Stability against breakup of a biexciton with hole masses 3 and 1.5 and electron masses 2 and 1

Four point charges move in continuous three-dimensional space, with H = Σ pᵢ²/2mᵢ + Σᵢ<ⱼ qᵢqⱼ/rᵢⱼ and ħ = 1. Particles 1 to 4 have charges +1, −1, +1, −1 and masses 3, 2, 1.5, 1. E is the bottom of the spectrum, at zero total momentum. Labels such as 12 name groups of particles. Is there a bound state, and by how much?

All bounds are rounded outwards (lower ones down, upper ones up), with T and the required −V rounded up. Percentages come from the printed numbers and, except the first trial function's, are rounded down.

By the HVZ theorem the continuum starts at the lowest breakup into two fragments. A trial energy proves binding only against lower bounds on those. A fragment with no attraction counts as 0, and a pair with attraction −g/r and ν = 1/mᵢ + 1/mⱼ has −g²/(2ν). Triples are bounded below by a verified local energy (Barta) or by their pairs. Upper bounds come from Gaussians or from their own breakups. Rounded outwards:
12: g = 1, ν = 5/6, energy −0.6
14: g = 1, ν = 4/3, energy −0.375
23: g = 1, ν = 7/6, energy [−0.42858, −0.42857]
34: g = 1, ν = 5/3, energy −0.3
123: [−0.60100, −0.60000], not shown to be below its pair 12
124: [−0.60085, −0.60000], not shown to be below its pair 12
134: [−0.37725, −0.37521], at least 0.056% below its pair 14
234: [−0.42933, −0.42857], not shown to be below its pair 23

The breakups are:
fragments | their charges | energy
12 + 34 | 0, 0 | −0.9
14 + 23 | 0, 0 | [−0.80358, −0.80357]
124 + 3 | −1, +1 | [−0.60085, −0.60000]
123 + 4 | +1, −1 | [−0.60100, −0.60000]
234 + 1 | −1, +1 | [−0.42933, −0.42857]
134 + 2 | +1, −1 | [−0.37725, −0.37521]
13 + 24 | +2, −2 | 0
The lowest is 12 + 34.

A first trial function is exp(−Σ aᵢⱼrᵢⱼ²), with a₁₂ = 0.41, a₁₄ = 0.0011, a₂₃ = 0.0014, a₃₄ = 0.10 and the rest zero. Its kinetic energy is (3/2)Σaν ≈ (3/2)(0.41 × 5/6 + 0.0011 × 4/3 + 0.0014 × 7/6 + 0.10 × 5/3) ≈ 0.767. Each ⟨1/r⟩ is √(8/(πΩ)), where Ω is the pair's resistance in a network of conductances aᵢⱼ: Ω₁₂ = 2.435, Ω₁₃ = 402.7, Ω₁₄ = 403.9, Ω₂₃ = 402.4, Ω₂₄ = 403.6, Ω₃₄ = 9.939. The potential energy is −1.023 + 0.07952 − 0.07940 − 0.07955 + 0.07943 − 0.5062 ≈ −1.529. The total, about −0.762, is 15% short of −0.90000.

Sums of such Gaussians, with every aᵢⱼ locally optimized as a random search adds terms, under a growing cap on their widths, give in ball arithmetic the upper bounds U. Margins are relative, and rounded down.
Gaussians | U | margin below −0.90000 | seconds
1 | −0.759 | −15.7% | 0.06
3 | −0.868 | −3.56% | 0.2
8 | −0.895 | −0.556% | 0.5
20 | −0.89897 | −0.115% | 1.2
60 | −0.90106 | 0.117% | 2.6
200 | −0.90178 | 0.197% | 9.8
With one Gaussian, this search didn't improve on the function above.

U first passes −0.90000 with 60 Gaussians. The system is bound, by at least 0.00178. A separate splitting of H into triples gives E ≥ −0.9966, so the binding energy is at most 0.0966.

In the last trial state (⟨1/r⟩ is rounded so as to raise the energy, and ⟨r⟩ is uncertified):
pairs | qᵢqⱼ | ⟨1/r⟩ | ⟨r⟩ | ⟨r⟩ of the pair alone
12 | −1 | 1.1372 | 1.36 | 1.25
13 | +1 | 0.23428 | 7.65 | –
14 | −1 | 0.26614 | 7.65 | 2.00
23 | −1 | 0.28093 | 7.56 | 1.75
24 | +1 | 0.22772 | 7.78 | –
34 | −1 | 0.58122 | 2.57 | 2.50
Its potential energy is thus V ≤ −1.8034, and its kinetic energy is found to be T ≤ 0.68770/m₁ + 0.68956/m₂ + 0.20403/m₃ + 0.19176/m₄. For other masses the same state, best dilated, gives E ≤ −V²/(4T). That proves binding if it's below each breakup whose fragments don't have opposite charges, since a 1/r tail binds any that do. For example:
change | T | E ≤ | those breakups ≥ | verdict
m₁ × 0.8 | 0.95911 | −0.8477 | −0.8455 (12 + 34) | bound
m₁ × 1.25 | 0.85595 | −0.9498 | −0.9522 (12 + 34) | undecided
m₂ × 0.8 | 0.98799 | −0.8229 | −0.8218 (12 + 34) | bound
m₂ × 1.25 | 0.83284 | −0.9762 | −0.9819 (12 + 34) | undecided
m₃ × 0.8 | 0.93580 | −0.8688 | −0.8728 (12 + 34) | undecided
m₃ × 1.25 | 0.87459 | −0.9296 | −0.9261 (12 + 34) | bound
m₄ × 0.8 | 0.94974 | −0.8560 | −0.8609 (12 + 34) | undecided
m₄ × 1.25 | 0.86345 | −0.9416 | −0.9410 (12 + 34) | bound
At the original masses it's enough that −V ≥ 1.8018 > √(4 × 0.90180 × 0.90000). The repulsions add up to at most 0.4620 and can only raise thresholds, so they could all be 0.34% stronger.

Suppose that only one level of the trial state's symmetry lay below ρ = −0.90000, which isn't proved. With the state's variance of 0.0316 and ρ − U ≥ 0.00178, Temple's inequality would give E ≥ −0.901788 − 0.0316/0.00178 ≥ −18.7, no better than −0.9966. A further calculation, which weights the residual by the inverse kinetic energy (Lehmann and Goerisch), would give −0.9414. Without the hypothesis, this shows only that some level lies between that value and ρ.